Eight particles with a logarithmic potential: the lowest level of each permutation symmetry

Eight particles of equal mass move in the three-dimensional continuum at zero total momentum, with H = Σpᵢ²/2m + Σv(rᵢⱼ) over 28 pairs and v(r) = ln r. Units are ħ = m = 1. Functions of their positions are sorted by Young diagrams, from the symmetric [8] to the antisymmetric [1,1,1,1,1,1,1,1]. Bound the bottom E of the spectrum for each diagram with at most four rows. Which orderings follow?

Bounds and ranges are rounded outwards (lower ends down, upper ends up). Gaps come from the printed numbers.

Pairs. At zero total momentum H is the sum over pairs of ap² + v with a = 2/8 (Hall–Post), so an even pair is above that operator's lowest even level, and an odd pair above its lowest odd one. These are at least 0.3511 and 0.9479. On average, even pairs outnumber odd ones by the diagram's content, Σ(column − row).
Stars. H is also half the sum, over each choice of a central particle, of the others moving independently around it in ap² + v with a = 1/7 (Lévy-Leblond). They must fill its levels as if each column of the diagram were one kind of fermion. Let Fₙ be the sum of the lowest n states; labels such as 1p count the levels within a partial wave. A column of length n then contributes [(8 − n)Fₙ + nFₙ₋₁]/2. The lowest states are at or above 0.0713 (1s) and 0.6681 (1p ×3).
diagram | content | even, odd pairs | pairs: E ≥
[8] | 28 | 28, 0 | 9.83
[7,1] | 20 | 24, 4 | 12.21
[6,2] | 14 | 21, 7 | 14.00
[6,1,1] | 12 | 20, 8 | 14.60
[5,3] | 10 | 19, 9 | 15.20
[5,2,1] | 7 | 17.5, 10.5 | 16.09
[5,1,1,1] | 4 | 16, 12 | 16.99
[4,4] | 8 | 18, 10 | 15.79
[4,3,1] | 4 | 16, 12 | 16.99
[4,2,2] | 2 | 15, 13 | 17.58
[4,2,1,1] | 0 | 14, 14 | 18.18
[3,3,2] | 0 | 14, 14 | 18.18
[3,3,1,1] | −2 | 13, 15 | 18.78
[3,2,2,1] | −4 | 12, 16 | 19.37
[2,2,2,2] | −8 | 10, 18 | 20.57
Stars beat pairs for none of these; for [2,2,2,2] they give 4 F₄ + 4 F₃ ≥ 13.93.

Upper bounds come from one determinant for each column, a product that has exactly that symmetry because the columns fill nested sets of oscillator orbitals, the lowest being exp(−r²/2s), filled in the order x, y, z, xx, xy, xz, yy, …. With Q quanta, their internal kinetic energy is (Q + 10.5)/2s, and their potential energy is a sum of Talmi integrals Iₖ, the means of v in the densities r²ᵏ exp(−r²/2s). As v is concave in r², any tangent α + λr² lies above it, and that solvable problem bounds E from the same side (envelope theory). The gap to the best lower bound is relative to the trial state's kinetic energy.
diagram | Q | ⟨V⟩ | s | E ≤ | envelope: E ≤ | gap
[8] | 0 | 28I₀ | 0.375 | 10.49 | 15.65 | 4.7%
[7,1] | 1 | 24I₀ + 4I₁ | 0.411 | 13.10 | 18.20 | 6.4%
[6,2] | 2 | (83/4)I₀ + (13/2)I₁ + (3/4)I₂ | 0.446 | 15.50 | 20.54 | 11%
[6,1,1] | 2 | 20I₀ + 8I₁ | 0.446 | 15.60 | 20.54 | 7.1%
[5,3] | 3 | (73/4)I₀ + (15/2)I₁ + (9/4)I₂ | 0.482 | 17.71 | 22.69 | 18%
[5,2,1] | 3 | 17I₀ + 10I₁ + I₂ | 0.482 | 17.87 | 22.69 | 13%
[5,1,1,1] | 3 | 16I₀ + 12I₁ | 0.482 | 18.01 | 22.69 | 7.3%
[4,4] | 4 | (33/2)I₀ + 7I₁ + (9/2)I₂ | 0.518 | 19.74 | 24.69 | 28%
[4,3,1] | 4 | (59/4)I₀ + (21/2)I₁ + (11/4)I₂ | 0.518 | 19.97 | 24.69 | 21%
[4,2,2] | 4 | 14I₀ + 12I₁ + 2I₂ | 0.518 | 20.07 | 24.69 | 18%
[4,2,1,1] | 4 | (53/4)I₀ + (27/2)I₁ + (5/4)I₂ | 0.518 | 20.17 | 24.69 | 14%
[3,3,2] | 5 | 12I₀ + 12I₁ + 4I₂ | 0.554 | 22.07 | 26.56 | 28%
[3,3,1,1] | 5 | (45/4)I₀ + (27/2)I₁ + (13/4)I₂ | 0.554 | 22.17 | 26.56 | 24%
[3,2,2,1] | 5 | (21/2)I₀ + 15I₁ + (5/2)I₂ | 0.554 | 22.27 | 26.56 | 21%
[2,2,2,2] | 6 | (31/4)I₀ + (33/2)I₁ + (15/4)I₂ | 0.589 | 24.32 | 28.31 | 27%

What follows. The bounds order 66 of the 105 pairs of diagrams, through chains of these steps: [8] is below [7,1]; [7,1] is below [6,2], [6,1,1] and [5,3]; [6,2] and [6,1,1] are below [5,2,1], [5,1,1,1], [4,4], [4,3,1] and [4,2,2]; [5,3], [5,2,1] and [5,1,1,1] are below [4,2,1,1], [3,3,2], [3,3,1,1] and [3,2,2,1]; [4,4], [4,3,1], [4,2,2] and [4,2,1,1] are below [2,2,2,2]. Among them are [6,1,1] < [4,4] and [5,1,1,1] < [3,3,2], where neither diagram comes from the other by moving boxes downwards. The step from [8] to [7,1] costs between 1.7 and 3.3.